Two-dimensional H in a trap and in an electric field of 300: a short moment bootstrap, with its complete proof

An electron moves in the xz plane at distance r from a nucleus of charge 1 fixed at the origin. A harmonic trap of frequency 30 is centred on the origin. An electric field of 300 is parallel to z. E is the ground-state energy. In atomic units
  H = −∇²/2 + V, with V = −1/r + 300z + 450r².
A large variational calculation gives E ≈ −23.4868 (computed). The task is to bound E from both sides without a basis set, by a proof that can be checked by hand.

The configurations are |z| ≤ r. The lowest state is unique and has no nodes, so it is a function of r and z. With Δ = ∇²,
  |∇r|² = 1, |∇z|² = 1, ∇r·∇z = z/r, Δr = 1/r, Δz = 0.

Let ψ be the lowest state, ⟨X⟩ the mean of X with weight |ψ|², and g = ∇ ln ψ. For any function f, ⟨f(H − E)⟩ = 0, which after integrating by parts reads
  ⟨f|g|²/2 + f(V − E) − Δf/4⟩ = 0.
For any vector field Y, integrating by parts gives
  ⟨Y·g + div Y/2⟩ = 0,
where div(h∇v) = ∇h·∇v + hΔv. Here Y and ∇f must stay bounded near the charges, have no jumps, and grow at most like a power, so that no boundary term is left. The bootstrap keeps a few of these identities, forgets that they come from a wave function, and allows any probability distribution of the configuration and of g that satisfies them. The bound is the lowest energy of any allowed distribution. An identity that this distribution already satisfies can't improve it alone. One that it violates may not either, if other distributions tie with it. To prove a bound, add the identities with multipliers, so that f and Y become sums, and κ multiplies the virial theorem, ⟨|g|²/2 − V′/2⟩ = 0, where V′ is the derivative of V with respect to a dilation, which multiplies each term by its degree in length. Completing the square in g gives
  ⟨f(V − E) − κV′/2 − Δf/4 + div Y/2 − |Y|²/(2(f + κ))⟩ ≤ 0, provided that f ≥ 0 and f + κ ≥ 0.
So if the function in these brackets is nowhere negative with E₀ in place of E, then (E − E₀)⟨f⟩ ≥ 0, and E ≥ E₀. “Proved” means that this was verified rigorously for all configurations by Bernstein subdivision. Proved bounds are rounded outwards. Limits are for ε → 0⁺, and a vanishing probability can still add to a mean that is large there. The distributions are rounded, so they meet even the kept identities only to within about 3% of their terms.

Each round scans a list of 18 simple identities for single additions, taking each f with its matching Y. It also looks for groups, by adding all the identities up to some degree and, if they gain, dropping the least useful in turn. It sets aside additions that gain too little, are numerically doubtful, or would bring more than 6 new identities or 11 in all. Of the rest it keeps the one with the largest estimate of ln(old gap/new gap)/(n + 1), even if another has a better bound. Here n is the number of identities added, and the gap is to the computed E. Any other additions shown are picked afterwards, and only if their bounds are worse and don't nearly tie. The tests on the distributions also come afterwards, and play no part in the choice.

Start with (1) and (2):
  (1) f = 1: ⟨|g|²⟩/2 − ⟨1/r⟩ + 300⟨z⟩ + 450⟨r²⟩ − E = 0.
  (2) Y = ∇r: ⟨∇r·g⟩ + ⟨1/r⟩/2 = 0.
With f = 1 and Y = 2∇r, E ≥ −53 is proved.
The allowed distribution with the lowest energy is about this one (computed), which no wave function has:
  probability 1 at r = 0.33, z = −0.33 (along −z), with g = −2∇r
  probability ε at r = ε, z = ε (at the origin, along +z), with g = −2∇r

Round 1. Some of the candidate identities, tested on this distribution with E = −53:
  (3) f = r: ⟨r|g|²⟩/2 − ⟨1/r⟩/4 − 1 + 300⟨rz⟩ + 450⟨r³⟩ − E⟨r⟩ = 0.
    Here the left side is 0.7 − 1.0 − 1.0 − 32.7 + 16.2 + 17.5 ≈ −0.3.
  (4) Y = r∇r: ⟨r∇r·g⟩ + 1 = 0.
    Here the left side is −0.66 + 1.00 ≈ 0.34.
  (5) Y = z∇r: ⟨z∇r·g⟩ + ⟨z/r⟩ = 0.
    Here the left side is 0.66 − 1.00 ≈ −0.34.
  (6) The virial theorem, from ⟨[H, G]⟩ = 0 for the generator G of dilations: ⟨|g|²⟩/2 − ⟨1/r⟩/2 − 150⟨z⟩ − 450⟨r²⟩ = 0.
    Here the left side is 2.0 − 2.0 + 49.5 − 49.0 ≈ 0.5.
  (7) f = z: ⟨z|g|²⟩/2 − ⟨z/r⟩ + 300⟨z²⟩ + 450⟨r²z⟩ − E⟨z⟩ = 0.
    Here the left side is −0.7 + 1.0 + 32.7 − 16.2 − 17.5 ≈ −0.7.
  (8) Y = ∇z: ⟨∇z·g⟩ = 0.
    Here the left side is 2.00.
Adding identities to those kept so far would give (computed):
  (3) and (4): E ≥ −51.5
  (5): E ≥ −51.5
  (6): no gain (meaning under about 1% of what is left to gain)
  (5) and (7): E ≥ −51.5
  (8): E ≥ −42.2
  (4) and (8): E ≥ −29.0
  (4): E ≥ −51.5
Keep (4) and (8). With f = 1 and Y = (2.1 + 23r)∇r + 8.4∇z, E ≥ −29.2 is proved.

Round 2. Some of the candidate identities:
  (9) Y = z∇z: ⟨z∇z·g⟩ + 1/2 = 0.
  (10) Y = r∇z: ⟨r∇z·g⟩ + ⟨z/r⟩/2 = 0.
Adding identities to those kept so far would give (computed):
  (5) and (7): E ≥ −28.2
  (9): E ≥ −27.4
  (6): no gain
  (10): E ≥ −27.1
Keep (10). The optimum is near f = 1 and Y = (2 + 25.7r)∇r + (8.4 + 3.7r)∇z.
The search goes on, and adds identities in two more rounds. A short proof is then sought for each round in turn, from the last back, and this is the latest round that gives one. The best bound proved along the way, by Bernstein subdivision, is E ≥ −23.86, with f = 1 + 7r + 0.94r², Y = (6.26 + 19r + 240r²)∇r + (9.38 + 79.5r)∇z and κ = 0.5.

For a short proof, settle for E₀ = −27.5. Try larger and larger scales for the multipliers, rounding them to whole numbers one at a time and optimizing the rest again. The shortest proof found has f = 3 and Y = (6 + 77r)∇r + (25 + 11r)∇z. Then
  Δf = 0
  div Y = 6/r + 154 + 11z/r
  |Y|² = (6 + 77r)² + (25 + 11r)² + 2z(25 + 11r)(6 + 77r)/r
  U = f(V − E₀) − Δf/4 + div Y/2 = 159.5 + 5.5z/r + 900z + 1350r²
No term of f is negative, so it remains to show that 2fU ≥ |Y|². Multiply by D = r, which is positive:
  2DU = 319r + 11z + 1800rz + 2700r³
  D|Y|² = 661r + 300z + 1474r² + 3982rz + 6050r³ + 1694r²z
  N = D(2fU − |Y|²) = 296r − 267z − 1474r² + 1418rz + 2050r³ − 1694r²z
Put z = 2rv − r, with r ≥ 0 and 0 ≤ v ≤ 1. Then
  N = rN₁
  N₁ = 563 − 2892r − 534v + 3744r² + 2836rv − 3388r²v = 120(1 − v)(2 − 5r)² + 54(1 − 3r)²(1 − v) + 28(1 − 3r)² + 1 + 6r² + 112rv + 98r²v
In the final forms, every term is a product of squares and of factors that are nonnegative in the allowed ranges, so N ≥ 0 everywhere, and E ≥ −27.5.

For an upper bound, try ψ = P exp(−S), with S = αr and P a polynomial. With the parameters optimized (computed), a constant polynomial gives 24.07. Add up to three more terms, one at a time, for as long as each closes at least 5% of the gap to the computed E and leaves the working short.
For the first of them, eight candidates are tried. The best, and a few of those that do clearly worse, would give:
  z²: 23.22
  z: 0.12
  r³: 22.72
Keep z.
The other seven are tried for the next term, and are listed in the same way:
  rz: −4.71
  r²: −3.33
  r²z: −3.56
  z²: −10.66
Keep z².
The other six are tried for the next term, and are listed in the same way:
  rz²: −14.90
  rz: −16.94
  r²: −10.78
Keep rz.

Take S = 9r and P = 1 − 2z + 87z² − 78rz. By the variational principle E ≤ ⟨WP² + |∇P|²/2⟩/⟨P²⟩, where ⟨X⟩ is now the mean of X with weight exp(−2S). Here
  W = V + ΔS/2 − |∇S|²/2 = 7/(2r) − 81/2 + 300z + 450r²
  P² = 1 − 4z − 156rz + 178z² + 312rz² − 348z³ + 6084r²z² − 13572rz³ + 7569z⁴
  |∇P|²/2 = 2 + 156r + 156z²/r − 348z + 3042r² − 13572rz − 13572z³/r + 24264z²
Averaged over directions, z → 0, z² → r²/2, z³ → 0, z⁴ → 3r⁴/8 and z⁵ → 0. The radial integral has the weight r, with r from 0 to ∞. Every integrand is then a polynomial times an exponential, and ∫rⁿ exp(−kr) = n!/kⁿ⁺¹.
With the exact means, ⟨P²⟩ ≈ 10.012 and ⟨WP² + |∇P|²/2⟩ ≈ −165.04, which proves E ≤ −16.48.

Together, −27.5 ≤ E ≤ −16.48, a window of 11.02.